The occupation of 2πg in diphosphorus from energy bounds alone

Diphosphorus, P₂, has a bond of 1.89 Å along z. Ĥ is the Coulomb Hamiltonian of 10 electrons (20 more are frozen) in 8 orbitals: 4σg² 4σu² 5σg² 2πu⁴ of Hartree–Fock (RHF) in cc-pVTZ, and the span of their 3 most occupied MP2 natural virtuals. Its rounded integrals define a finite-basis problem, not the continuum one. Energies are in mEh, with totals counted from E(RHF) = −681.490 Eh. The Fock levels are 4σg −901, 4σu −605, 5σg −406, 2πu −370, 2πg 80 and 5σu 383. Percentages are uncertified weights of vectors in excitations i → a of the RHF determinant (only the largest are listed).

ψ is the lowest of 176 ¹Ag states (in D₂h), and A is the occupation of 2πg, the number of electrons in that shell. Operators are projected on these states. Enclose ⟨A⟩ in ψ from the concavity of the lowest energy of Ĥ + λA, using a sharp floor under the second level and these trial states, found anew at each λ in fixed orbitals: Ritz vectors in the Hartree–Fock determinant's Krylov spaces. Bounds are rounded outwards. Widths are taken from the printed bounds; other table entries, intermediate steps and diagnostics use unrounded values.

As exceptions, the worked example's bounds on ⟨A⟩, its δ, each λ* and ratios quoted in the text come from the printed numbers. The Ritz bound U is rounded up, and Temple's L down.

The RHF value is 0. A's spectrum lies between A₋ = 0 and A₊ = 4. With ψ as a trial state, the lowest ¹Ag level of Ĥ + λA obeys E₀(λ) ≤ E₀(0) + λ⟨A⟩. So ⟨A⟩ is enclosed by a Ritz bound U ≥ E₀(0) and Temple's L = E − σ²/(β − E) ≤ E₀(±λ), where E and σ are a trial state's mean energy and spread. β is the second level (at λ = 0, 95% 2πu² → 2πg²) rounded down, and is proved by an untimed Cholesky factorization after lifting the lowest state. λ is in mEh.

Krylov 4 (4 functions) has U = −87.44. At λ = 100, L = −75.080 − 24.646²/(431 + 75.080) ≈ −76.29, so ⟨A⟩ ≥ (−76.29 + 87.44)/100 ≈ 0.11. At λ = −50, L = −96.009 − 47.903²/(135 + 96.009) ≈ −105.95, so ⟨A⟩ ≤ (−87.44 + 105.95)/50 ≈ 0.38.
λ | E | σ | β | L | ⟨A⟩
−200 | −143.90 | 116 | −124 | −819.31 | ≤ 3.66
−100 | −107.16 | 62.7 | 38 | −134.24 | ≤ 0.47
−50 | −96.01 | 47.9 | 135 | −105.95 | ≤ 0.38
−20 | −90.62 | 41.3 | 194 | −96.61 | ≤ 0.46
−10 | −89.00 | 39.3 | 213 | −94.13 | ≤ 0.67
0 | −87.45 | 37.5 | 233 | −91.85 | –
20 | −84.55 | 34.3 | 273 | −87.84 | ≥ −0.02
50 | −80.64 | 30.1 | 332 | −82.84 | ≥ 0.09
100 | −75.08 | 24.6 | 431 | −76.29 | ≥ 0.11
200 | −66.46 | 17.8 | 604 | −66.94 | ≥ 0.10
500 | −50.91 | 14.9 | 634 | −51.24 | ≥ 0.07

Summed over excited states, the uncertified curvature −E₀″(0) is χ = 2×0.220²/323 (95% 2πu² → 2πg²) + 2×0.292²/597 (53% 2πu² → 2πg²) + 2×0.158²/693 (51% 4σu → 5σu) + 2×0.229²/889 (36% 5σg² → 5σu²) + … ≈ 0.000989. If the uncertainty δ = U − L(0) = 4.41 and χ stayed constant, ±λ would give a width of 2δ/λ + χλ, which is least, 0.19, at λ* = √(8.82/0.000989) ≈ 94. At the two best λ, though, E − L is 1.2 and 9.9. Of the actual 0.27, rounding aside, about 57% comes from the errors of L, 26% from curvature and the rest from the error of U. Upper bounds E cannot replace L: doing so at λ = ±20 would claim [0.145, 0.159], and miss the true 0.170.

For each trial space, trying round λ in a range set by λ*, the excitation gap and A's spread, and with the width in units of 0.170, the distance from RHF's 0 to the uncertified true 0.170:
trial | dimension | ms each | δ | λ* | best λ tried | lower | upper | width
RHF | 1 | <0.1 | 400 | 900 | 1000, −50 | A₋ | A₊ | 24
Krylov 2 | 2 | 0.3 | 58 | 340 | 500, −50 | 0.0 | 2.1 | 12
Krylov 4 | 4 | 0.6 | 4.4 | 94 | 100, −50 | 0.11 | 0.38 | 1.6
Krylov 6 | 6 | 0.7 | 0.50 | 32 | 50, −20 | 0.143 | 0.216 | 0.43
Krylov 8 | 8 | 0.9 | 0.068 | 12 | ±10 | 0.160 | 0.185 | 0.15
Krylov 12 | 12 | 1 | 0.00011 | 0.47 | ±0.5 | 0.16997 | 0.17090 | 0.0055

From Krylov 4 to Krylov 12, δ shrinks 40000-fold and the width 290-fold. The largest changes of occupation from RHF are 4σu −0.015, 5σg −0.024, 2πu −0.152, 2πg +0.170 and 5σu +0.029 (uncertified).

Varying P–P, with new orbitals but λ kept near its best value above, Krylov 12 gives:
P–P | RHF value | β − U | δ | λ | lower | upper
1.60 Å | 0 | 492 | 5.6×10⁻⁶ | ±0.2 | 0.10158 | 0.10174
1.89 Å | 0 | 322 | 0.00011 | ±0.5 | 0.16997 | 0.17090
2.20 Å | 0 | 199 | 0.0021 | ±1 | 0.2988 | 0.3059
2.60 Å | 0 | 117 | 0.10 | ±2 | 0.60 | 0.73
3.00 Å | 0 | 97 | 0.59 | ±2 | 0.94 | 1.57

So ⟨A⟩ rises at each step from 1.60 Å to 3.00 Å.